A Delsarte–Yudin test of the axes through an eigenspace embedding of the block graph of a Steiner system S(2, 3, 27) as a ground state of 1/(r² + 2) on ℝP⁸⁹

N = 117 undirected axes in ℝ⁹⁰ act as classical particles. Two at an angle θ have the distance r = sin θ. The energy E sums 1/(r² + 2) over all 6786 pairs, and E₀ is its minimum. The candidate is the axes through the vertices of the block graph of a Steiner system S(2, 3, 27), which is distance-regular with intersection array {36, 20; 1, 9}, projected on the eigenspace −3 of its adjacency matrix and normalized.

Bounds are rounded outwards (lower ones down, upper ones up). Unlike other decimals, differences from a bound (also as percentages) use its printed value.

A vertex has 36, 80 others at graph distances 1, 2. The eigenvalue equation for the inner products t_i at distance i reads 36t₁ = −3, 1 + 15t₁ + 20t₂ = −3t₁, so they are −1/12, 1/40. Their squares sum to 13/10 over all vertices, which confirms the dimension 117/(13/10) = 90. For axes these inner products are squared.

With t = cos²θ, a pair has f(t) = 1/(3 − t). The zonal polynomials of ℝP⁸⁹ are P₁ = (90t − 1)/89, P₂ = (8648t² − 552t + 3)/8099, P₃ = (294784t³ − 45120t² + 1410t − 5)/251069, … Decimals are calculated from unrounded values, and then rounded.
t | partners n | f | P₁ | P₂ | P₃
1/1600 | 80 | 1600/4799 | −151/14240 | 0.00032824 | −1.6475×10⁻⁵
1/144 | 36 | 144/431 | −3/712 | −83/1614816 | 1.0812×10⁻⁵
So E/N = ½ Σ n f = 19.350032804. The candidate's structure factors S_k = 1 + Σ n P_k are S₁ = 0, S₂ = 1.0244, S₃ = 0.99907, so it's a 1-design. Any configuration's S_k are sums of squares, and for h = Σ c_k P_k,
2E/N = 117c₀ − h(1) + Σ n (f − h) + Σ_(k≥1) c_k S_k.
A bound needs h ≤ f and c₁, c₂, … ≥ 0.

Interpolating f at its own 1/1600, 1/1600, 1/144, 1/144 gives Newton coefficients 1600/4799, 0.11115742188, 0.037138442577, 0.012408203552, and h = 0.33458155949 + 0.11227551356 P₁ + 0.036464210742 P₂ + 0.010568128724 P₃. It proves E₀/N ≥ 19.32607, and misses the candidate by (c₂S₂ + c₃S₃)/2 ≈ 0.0240.

With S₁ = 0 the 116 partners have the mean t = 3/1160, so Jensen's inequality suggests a tangent nearby. At t = 1/387, f = 387/1160 and f′ = 0.11130276457, so the tangent is h = 0.334569783 + 0.11006606718 P₁. The slack f − h = (149769/1345600)(t − 1/387)²/(3 − t) is nonnegative on [0, 1). Hence E₀/N ≥ (117c₀ − h(1))/2 ≈ (117 × 0.334569783 − 299151/672800)/2, and
19.3500143 ≤ E₀/N ≤ 19.3500329.

These bounds differ by 1.86×10⁻⁵, which is 0.033% of the 0.0557 saved over random positions. Of the slack, 30.9% comes from t = 1/1600 and 69.1% from t = 1/144.